Classical spins with Dzyaloshinskii–Moriya terms on the 1/5-depleted square lattice, with J₁, D₁, J₁′ and J₂′

The infinite 1/5-depleted square lattice consists of the integer points (x, y) with x + 2y not divisible by 5, with metric R² = x² + y². Each site has a classical unit vector S in three dimensions, and each pair of class 1 has the energy J₁ S·S′ + D₁ n·(S×S′), each pair of class 1′ has the energy J₁′ S·S′ and each pair of class 2′ has the energy J₂′ S·S′. For the separation (x, y) from S to S′, n is the shortest integer vector along (x, y, 0).

class | R² | example | pairs per site
1 | 1 | (1,0) to (2,0) | 1
1′ | 1 | (0,1) to (1,1) | 1/2
2′ | 2 | (1,0) to (2,1), ends share 2 class-1 neighbours | 1/2

Bound the ground-state energy per site, E₀, for (J₁, D₁, J₁′, J₂′) = (5, 2, −3, 1), (6, 5, −1, −1), (−5, 6, −1, 1) and (5, −4, −1, −1).

Decimal bounds are rounded outwards (lower ones down, upper ones up). Gaps come from the printed bounds.

The Luttinger–Tisza method relaxes |S| = 1 on every site to ⟨|S|²⟩ = 1 on average. The energy is then a quadratic form in Fourier modes, so E₀ ≥ min λ(k), where λ is the lowest eigenvalue of Λ = ½ Σ M e^(ik·r), summed over the separations r from one sublattice to another, with M the matrix of a bond S·MS′. Here k·r = ux + vy, and the sublattices are those of (0,1), (0,2), (1,0) and (1,1). The nonzero upper entries are
Λ(1x,2x) = Λ(1y,2y) = Λ(1z,2z) = Λ(3x,4x) = Λ(3y,4y) = Λ(3z,4z) = (1/2)J₁ e^(iv)
Λ(1x,2z) = Λ(3x,4z) = −(1/2)D₁ e^(iv)
Λ(1x,3x) = Λ(1y,3y) = Λ(1z,3z) = Λ(2x,4x) = Λ(2y,4y) = Λ(2z,4z) = (1/2)J₁ e^(−iu)
Λ(1x,4x) = Λ(1y,4y) = Λ(1z,4z) = (1/2)J₁′ e^(iu) + (1/2)J₂′ e^(i(−u+v))
Λ(1y,3z) = Λ(2y,4z) = −(1/2)D₁ e^(−iu)
Λ(1z,2x) = Λ(3z,4x) = (1/2)D₁ e^(iv)
Λ(1z,3y) = Λ(2z,4y) = (1/2)D₁ e^(−iu)
Λ(2x,3x) = Λ(2y,3y) = Λ(2z,3z) = (1/2)J₁′ e^(iv) + (1/2)J₂′ e^(i(−u−v))

Symmetric points of the zone, with some exact eigenvalues, are:
k₁ = (0°, 0°): (−J₁′ − J₂′)/2 (×2), and ten more
k₂ = (36°, 72°): (−J₁′ − J₂′)/2, (J₁′ − J₂′)/2, and ten more
k₃ = (108°, 36°): (J₁′ − J₂′)/2 (×2), and ten more

For (5, 2, −3, 1), the largest singular value of M is √29 in class 1, 3 in class 1′ and 1 in class 2′, so term by term E₀ ≥ −√29 − (1/2)·3 − (1/2)·1 ≥ −7.39.
In floating point, λ = −6.2749, −5.2344, −4 at the symmetric points. The least found is −6.3151, at k = (15°, 5°). A grid of N steps along each reciprocal period misses at most B(2π/N)²/8, where B sums bounds on Λ's second derivatives in those phases. With B = 56/25, the grids N = 8, 64, 8192 (refined only where needed, in interval arithmetic) have the least λ = −6.3090, −6.3151, −6.3151, and so prove E₀ ≥ −6.49, −6.3178, −6.3152, in 3 s. The eigenvector there is elliptical, with axis ratio 0.68 on the first sublattice.
Noncoplanar spins, optimized in the 36-site cell with periods (1,2), (18,−9) (directions not listed), have energies per site, coupling by coupling, of (−4.67349, −0.60246, −1.46739, 0.43588) and E ≤ −6.3074. So −6.3152 ≤ E₀ ≤ −6.3074. Relative to the size of the upper bound, the gaps were 17% (terms) and 0.12% (Luttinger–Tisza).

For (6, 5, −1, −1), the largest singular value of M is √61 in class 1, 1 in class 1′ and 1 in class 2′, so term by term E₀ ≥ −√61 − (1/2)·1 − (1/2)·1 ≥ −8.82.
Here λ = −8.3385, −8.0037, −7.6368 at the symmetric points. The least found is −8.3385, at k₁. With B = 68/25, the grids N = 8, 64, 8192 each have the least λ = −8.33854, and so prove E₀ ≥ −8.55, −8.3419, −8.3386, in 0.3 s.
Noncoplanar spins with periods (2,−1), (1,2), pointing along [501,−501,−1870] at (1,0); [−501,−501,1870] at (0,1); [501,501,1870] at (1,1); [−501,501,−1870] at (0,2), have energies (−5.24679, −2.34282, −0.37447, −0.37447) and E ≤ −8.3385. So −8.3386 ≤ E₀ ≤ −8.3385. The gaps were 5.8% (terms) and 0.0012% (Luttinger–Tisza, all from the grid and rounding).

For (−5, 6, −1, 1), the largest singular value of M is √61 in class 1, 1 in class 1′ and 1 in class 2′, so term by term E₀ ≥ −√61 − (1/2)·1 − (1/2)·1 ≥ −8.82.
Here λ = −7.4244, −7.2358, −7 at the symmetric points. The least found is −7.4253, at k = (13.3°, 4.4°). With B = 68/25, the grids N = 8, 64, 8192 have the least λ = −7.4244, −7.4253, −7.4253, and so prove E₀ ≥ −7.64, −7.4286, −7.4254, in 4 s.
Noncoplanar spins with periods (2,−1), (1,2), pointing along [−351,351,−868] at (1,0); [−351,−351,−868] at (0,1); [351,351,−868] at (1,1); [351,−351,−868] at (0,2), have energies (−3.76778, −3.65665, −0.25356, 0.25356) and E ≤ −7.4244. So −7.4254 ≤ E₀ ≤ −7.4244. The gaps were 19% (terms) and 0.013% (Luttinger–Tisza).

For (5, −4, −1, −1), the largest singular value of M is √41 in class 1, 1 in class 1′ and 1 in class 2′, so term by term E₀ ≥ −√41 − (1/2)·1 − (1/2)·1 ≥ −7.41.
Here λ = −7, −6.6567, −6.2749 at the symmetric points. The least found is −7, at k₁. With B = 58/25, the grids N = 8, 64, 8192 each have the least λ = −7, and so prove E₀ ≥ −7.18, −7.0028, −7.0001, in 0.4 s.
Noncoplanar spins with periods (2,−1), (1,2), pointing along [−471,471,−1886] at (1,0); [471,471,1886] at (0,1); [−471,−471,1886] at (1,1); [471,−471,−1886] at (0,2), have energies (−4.445491, −1.776311, −0.389098, −0.389098) and E ≤ −6.9999. So −7.0001 ≤ E₀ ≤ −6.9999. The gaps were 5.9% (terms) and 0.0029% (Luttinger–Tisza, all from the grid and rounding).